Ground state of a quantum graph with one independent loop and four Dirichlet ends

The wires are DF, HO of length 2; AD, FG, CO, DO of length 3; AB, AC, CE, FH, GH, GO of length 6. On each, the Hamiltonian is −d²/dx². At an end marked O, ψ = 0. At the vertices A to H, ψ is continuous and its outgoing slopes add up to zero. Bound the lowest level λ₁.

Bounds are rounded outwards (lower ones down, upper ones up), and the tabulated energies are rounded up. Gaps come from the printed bounds.

The total length is 52, and cutting AB or CE would isolate a part from O, so rearrangement onto an interval with one free end gives λ₁ ≥ π²/10816 ≥ 0.000912.

The torsion function w solves −w″ = 1. Its vertex values, named after the vertices, obey Σ(own − neighbour's)/ℓ = Σℓ/2, summed over a vertex's wires, of lengths ℓ:

4A − B − C − 2D = 45
−A + B = 18
−A + 4C − E = 45
−2A + 7D − 3F = 24
−C + E = 18
−3D + 6F − 2G − H = 33
−2F + 4G − H = 45
−F − G + 5H = 42

So (A, B, C, D, E, F, G, H) = (9108, 11826, 6207, 5802, 8925, 6258, 5745, 3669)/151.

wire | ℓ | w, with x from the first end | maximum | ∫w | ∫w²
AB | 6 | 9108/151 + 6x − x²/2 | 78.32 at B | 433.91 | 31552.1
AC | 6 | 9108/151 − 61x/302 − x²/2 | 60.32 at A | 322.27 | 17505.2
AD | 3 | 9108/151 − 1751x/302 − x²/2 | 60.32 at A | 150.36 | 7656.5
CE | 6 | 6207/151 + 6x − x²/2 | 59.11 at E | 318.64 | 17094.3
DF | 2 | 5802/151 + 379x/151 − x²/2 | 41.44 at F | 80.53 | 3244.4
FG | 3 | 6258/151 + 111x/302 − x²/2 | 41.51 at x = 111/302 | 121.49 | 4922.8
FH | 6 | 6258/151 + 43x/302 − x²/2 | 41.45 at x = 43/302 | 215.23 | 7878.1
GH | 6 | 5745/151 + 107x/151 − x²/2 | 38.30 at x = 107/151 | 205.03 | 7111.7
CO | 3 | 6207/151 − 3685x/302 − x²/2 | 41.11 at C | 63.91 | 1784.2
DO | 3 | 5802/151 − 3415x/302 − x²/2 | 38.42 at D | 59.89 | 1564.9
GO | 6 | 5745/151 − 1009x/302 − x²/2 | 38.05 at G | 132.14 | 3644.7
HO | 2 | 3669/151 − 3367x/302 − x²/2 | 24.30 at H | 24.96 | 410.1

For a positive function, the least value of −w″/w is a lower bound (Barta), so λ₁ ≥ 1/max w ≥ 0.01276. As a trial state, w gives λ₁ ≤ ∫w/∫w² ≈ 2128.4/104369, at most 0.02040.

Grounding one more vertex (ψ = 0 there) gives a lowest level of at most λ₂. The new torsion function peaks at 39 for A, 50.01 for B, 59.65 for C, 99/2 for D, 70.75 for E, 675/11 for F, 70.09 for G and 73.89 for H. With A grounded it has B = 18, C = 21, D = 6186/431, E = 39, F = 10986/431, G = 12417/431, H = 8301/431 and peaks at E, so Barta gives λ₂ ≥ 0.0256.

With more digits, the energy of w is 2128.3532/104368.84 ≈ 0.0203926, and its variance is 52/104368.84 − 0.0203926² ≈ 8.237×10⁻⁵. Temple's bound is 0.0203926 − 8.237×10⁻⁵/(0.0256 − 0.0203926), so λ₁ ≥ 0.00457, no better than Barta's 0.01276. Each further step solves −v″ = w and replaces w by v. The table gives its energy and variance, and Temple's bound both with λ₂ ≥ 0.0256 and with λ₂ ≥ 0.0378, which an exact count of levels proves.

step | upper | variance | lower, with 0.0256 | with 0.0378 | smaller gap/upper | time so far
1 | 0.020393 | 8.237×10⁻⁵ | 0.00457 | 0.01566 | 23% | <1 ms
2 | 0.01917 | 6.90×10⁻⁶ | 0.01809 | 0.01879 | 2.0% | 2 ms
3 | 0.018944 | 1.28×10⁻⁶ | 0.018751 | 0.018876 | 0.36% | 3 ms
4 | 0.0189021 | 2.4×10⁻⁷ | 0.018866 | 0.018889 | 0.069% | 6 ms